Slicing a valley into transverse oscillators

(a) A particle in two dimensions has H = −∇² + V with V = 3x⁴ + 2x + (2x² + 3)²(y − x)² (ħ²/2m = 1). E₀ is its lowest energy. Bound E₀ from below by solving for y at fixed x, and from above by a trial state.
(b) As in (a), with V = 3x⁴ + 2x + (4x² + 3)²(y − x)².

Bounds are rounded outwards (lower ones down, upper ones up). Gaps and percentages come from the rounded numbers as printed.

(a) At fixed x the y oscillator has energy at least 2x² + 3. So E₀ is at least the lowest level of a particle on the line, for which now V = 3x⁴ + 2x² + 2x + 3. For real W(x), integrating ‖ψ′ + Wψ‖² by parts gives H = A†A + U, with A = d/dx + W and U = V + W′ − W². As A†A ≥ 0, E₀ ≥ inf U, and a number lies under U if the difference can be written with no negative term.

With W = ax, U = 3x⁴ + (2 − a²)x² + 2x + a + 3, and inf U is largest near a = 1.50. For W = x,
  W′ = 1 and W² = x²
  U = 3x⁴ + x² + 2x + 4
  U − 17/5 = 3x⁴ + x² + 2x + 3/5 = 3(x² − 1/4)² + (5/2)(x + 2/5)² + 1/80 ≥ 0
so E₀ ≥ 17/5 = 3.4.

With W = bx + a, U = 3x⁴ + (2 − b²)x² + (2 − 2ab)x − a² + b + 3, and inf U is largest near a = 0.506 and b = 1.98. For W = 2x + 1/2,
  W′ = 2 and W² = 4x² + 2x + 1/4
  U = 3x⁴ − 2x² + 19/4
  U − 22/5 = 3x⁴ − 2x² + 7/20 = 3(x² − 1/3)² + 1/60 ≥ 0
so E₀ ≥ 22/5 = 4.4.

Upper bound, in the plane. Under ψ², let x and y − κx be independent Gaussians with variances α and β, and means x₀ and 0. The Gaussian has ⟨H⟩ = 1/(4α) + 1/(4β) + κ²/(4β) + 3x₀⁴ + 18x₀²α + 9α² + 2x₀ + β(4x₀⁴ + 24x₀²α + 12x₀² + 12α² + 12α + 9) + (1 − κ)²(4x₀⁶ + 60x₀⁴α + 12x₀⁴ + 180x₀²α² + 72x₀²α + 60α³ + 9x₀² + 36α² + 9α), and α = 1/6, β = 1/6, κ = 2/3 and x₀ = −1/12 give E₀ ≤ 3/2 + 3/2 + 2/3 + 721/6912 + 59329/31104 + 2209177/6718464 < 6.01.

So 4.40 ≤ E₀ ≤ 6.01, a gap of 24% of the zero-point energy (6.70). Numerically (uncertified) E₀ ≈ 5.874. On the same scale the lower bounds 3.40 and 4.40 miss it by 37% and 22%, and the upper by 2.0%. The problem on the line has its level near 4.810, so slicing causes 72% of the best lower bound's miss.

(b) At fixed x the y oscillator has energy at least 4x² + 3. So E₀ is at least the lowest level of a particle on the line, for which now V = 3x⁴ + 4x² + 2x + 3.

With W = ax, U = 3x⁴ + (4 − a²)x² + 2x + a + 3, and inf U is largest near a = 1.90. For W = 2x,
  W′ = 2 and W² = 4x²
  U = 3x⁴ + 2x + 5
  U − 25/6 = 3x⁴ + 2x + 5/6 = 3(x² − 1/3)² + 2(x + 1/2)² ≥ 0
so E₀ ≥ 25/6 > 4.16.

With W = bx + a, U = 3x⁴ + (4 − b²)x² + (2 − 2ab)x − a² + b + 3, and inf U is largest near a = 0.427 and b = 2.34. For W = 7x/3 + 1/3,
  W′ = 7/3 and W² = 49x²/9 + 14x/9 + 1/9
  U = 3x⁴ − 13x²/9 + 4x/9 + 47/9
  U − 24/5 = 3x⁴ − 13x²/9 + 4x/9 + 19/45 = 3(x² − 1/3)² + (5/9)(x + 2/5)² ≥ 0
so E₀ ≥ 24/5 = 4.8.

Upper bound, in the plane. The Gaussian has ⟨H⟩ = 1/(4α) + 1/(4β) + κ²/(4β) + 3x₀⁴ + 18x₀²α + 9α² + 2x₀ + β(16x₀⁴ + 96x₀²α + 24x₀² + 48α² + 24α + 9) + (1 − κ)²(16x₀⁶ + 240x₀⁴α + 24x₀⁴ + 720x₀²α² + 144x₀²α + 240α³ + 9x₀² + 72α² + 9α), and α = 1/8, β = 1/6, κ = 2/3 and x₀ = −1/12 give E₀ ≤ 2 + 3/2 + 2/3 − 71/6912 + 16849/7776 + 557443/1679616 < 6.66.

So 4.80 ≤ E₀ ≤ 6.66, a gap of 25% of the zero-point energy (7.30). Numerically (uncertified) E₀ ≈ 6.477. On the same scale the lower bounds 4.16 and 4.80 miss it by 32% and 23%, and the upper by 2.5%. The problem on the line has its level near 5.250, so slicing causes 73% of the best lower bound's miss.